Testing second-order perturbation theory for a linear rotor in an axial field

(a) A linear rotor has H = L² + V with V = 6 cos θ − 4 cos²θ, in units of its rotational constant. E₀ is its lowest energy with L_z = 1. Let C be the energy through second order in P = V. First order is too high and the second-order term is negative, which suggests E₀ ≥ C. Prove or refute this.
(b) As in (a), with V = 6 cos θ − 6 cos²θ.

Bounds are rounded outwards (lower ones down, upper ones up), and in the proof C is rounded towards E₀. Gaps and percentages come from the rounded numbers as printed.

(a) Writing ψ = f(θ) sin θ e^(iϕ) turns H into −∇² + V on f, where ∇²f = f″ + 3f′ cot θ, with weight sin³θ, and V gains the constant 2. With c = cos θ ∈ [−1, 1] and the constant 2 included, V = −4c² + 6c + 2.

Without P = 6c − 4c² the state is φ = 1, at energy 2. Averaging over the normalized measure, ⟨cⁿ⁺²⟩/⟨cⁿ⟩ = (n + 1)/(n + 5) and odd moments vanish, so ⟨c²⟩ = 1/5 and ⟨c⁴⟩ = 3/35. Then the first order is ⟨−4c² + 6c⟩ = −4/5. The correction gφ solves −∇²g = 4c² − 6c − 4/5, and matching powers gives g = 2c²/5 − 3c/2. The second order is
  ⟨g(P + 4/5)⟩ = ⟨−8c⁴/5 + 42c³/5 − 217c²/25 − 6c/5⟩ = −24/175 − 217/125 = −1639/875
so C = 2 − 4/5 − 1639/875 = −589/875 > −0.674.

Take f = 1 − 2c + 2c², so that f′ = (2 − 4c) sin θ. Averaging over the normalized measure, ⟨cⁿ⁺²⟩/⟨cⁿ⟩ = (n + 1)/(n + 5) and odd moments vanish, so ⟨c²⟩ = 1/5, ⟨c⁴⟩ = 3/35 and ⟨c⁶⟩ = 1/21. Then
  norm = ⟨4c⁴ − 8c³ + 8c² − 4c + 1⟩ = 12/35 + 8/5 + 1 = 103/35
  kinetic = ⟨−16c⁴ + 16c³ + 12c² − 16c + 4⟩ = −48/35 + 12/5 + 4 = 176/35
  potential = ⟨−16c⁶ + 56c⁵ − 72c⁴ + 48c³ − 12c² − 2c + 2⟩ = −16/21 − 216/35 − 12/5 + 2 = −22/3
and E₀ ≤ (176/35 − 22/3)/(103/35) = −242/309 < −0.783. That is less than C, so the claim is false.

A valid lower bound. For real W(θ), integrating ‖f′ + Wf‖² by parts gives H = A†A + U, with A = d/dθ + W and U = V + div W − W², where div W = W′ + 3W cot θ. As A†A ≥ 0, E₀ ≥ inf U, and a number lies under U if the difference can be written with no negative term. With W = (bc + a) sin θ, U = b²c⁴ + 2abc³ + (a² − b² + 5b − 4)c² + (−2ab + 4a + 6)c − a² − b + 2, and inf U is largest near a = −1.54 and b = 0.287. For W = (3c/10 − 31/20) sin θ,
  div W = 3c²/2 − 31c/5 − 3/10 and W² = −9c⁴/100 + 93c³/100 − 37c²/16 − 93c/100 + 961/400
  U = 9c⁴/100 − 93c³/100 − 3c²/16 + 73c/100 − 281/400
  U + 1 = (1 − c)[(c + 1/2)²(21/100 − 9c/100) + (18/25)(c + 7/12)²] ≥ 0
so E₀ ≥ −1.

So −1.000 ≤ E₀ ≤ −0.783, a gap of 2.4% of the height above the bottom of the well (9.11). Numerically (uncertified) E₀ ≈ −0.8861. On the same scale the lower bound misses it by 1.3%, and the upper by 1.1%. C ≈ −0.6731 lies above the numerical E₀ by 2.3% of that scale.

(b) With c = cos θ ∈ [−1, 1] and the constant 2 included, V = −6c² + 6c + 2.

Without P = 6c − 6c² the state is φ = 1, at energy 2. Averaging over the normalized measure, ⟨cⁿ⁺²⟩/⟨cⁿ⟩ = (n + 1)/(n + 5) and odd moments vanish, so ⟨c²⟩ = 1/5 and ⟨c⁴⟩ = 3/35. Then the first order is ⟨−6c² + 6c⟩ = −6/5. The correction gφ solves −∇²g = 6c² − 6c − 6/5, and matching powers gives g = 3c²/5 − 3c/2. The second order is
  ⟨g(P + 6/5)⟩ = ⟨−18c⁴/5 + 63c³/5 − 207c²/25 − 9c/5⟩ = −54/175 − 207/125 = −1719/875
so C = 2 − 6/5 − 1719/875 = −1019/875 > −1.165.

Take f = 1 − 2c + 2c², so that f′ = (2 − 4c) sin θ. Averaging over the normalized measure, ⟨cⁿ⁺²⟩/⟨cⁿ⟩ = (n + 1)/(n + 5) and odd moments vanish, so ⟨c²⟩ = 1/5, ⟨c⁴⟩ = 3/35 and ⟨c⁶⟩ = 1/21. Then
  norm = ⟨4c⁴ − 8c³ + 8c² − 4c + 1⟩ = 12/35 + 8/5 + 1 = 103/35
  kinetic = ⟨−16c⁴ + 16c³ + 12c² − 16c + 4⟩ = −48/35 + 12/5 + 4 = 176/35
  potential = ⟨−24c⁶ + 72c⁵ − 88c⁴ + 56c³ − 14c² − 2c + 2⟩ = −8/7 − 264/35 − 14/5 + 2 = −332/35
and E₀ ≤ (176/35 − 332/35)/(103/35) = −156/103 < −1.514. That is less than C, so the claim is false.

A valid lower bound. With W = (kc² + bc + a) sin θ, U = k²c⁶ + 2bkc⁵ + (2ak + b² − k²)c⁴ + (2ab − 2bk + 6k)c³ + (a² − 2ak − b² + 5b − 6)c² + (−2ab + 4a − 2k + 6)c − a² − b + 2, and inf U is largest near a = −1.73, b = 0.571 and k = 0.226. For W = (11c²/50 + 57c/100 − 43/25) sin θ,
  div W = 33c³/25 + 57c²/20 − 183c/25 − 57/100 and W² = −121c⁶/2500 − 627c⁵/2500 + 4803c⁴/10000 + 5529c³/2500 − 33903c²/10000 − 2451c/1250 + 1849/625
  U = 121c⁶/2500 + 627c⁵/2500 − 4803c⁴/10000 − 2229c³/2500 + 2403c²/10000 + 801c/1250 − 3821/2500
  U + 43/25 = (c + 1)(1 − c)[(c + 1/2)²[(1 − c)(121c/2500 + 627/2500) + 3281/10000] + (27/400)(c + 5/6)²] ≥ 0
so E₀ ≥ −43/25 = −1.72.

So −1.720 ≤ E₀ ≤ −1.514, a gap of 2.0% of the height above the bottom of the well (10.3). Numerically (uncertified) E₀ ≈ −1.6786. On the same scale the lower bound misses it by 0.40%, and the upper by 1.6%. C ≈ −1.1646 lies above the numerical E₀ by 5.0% of that scale.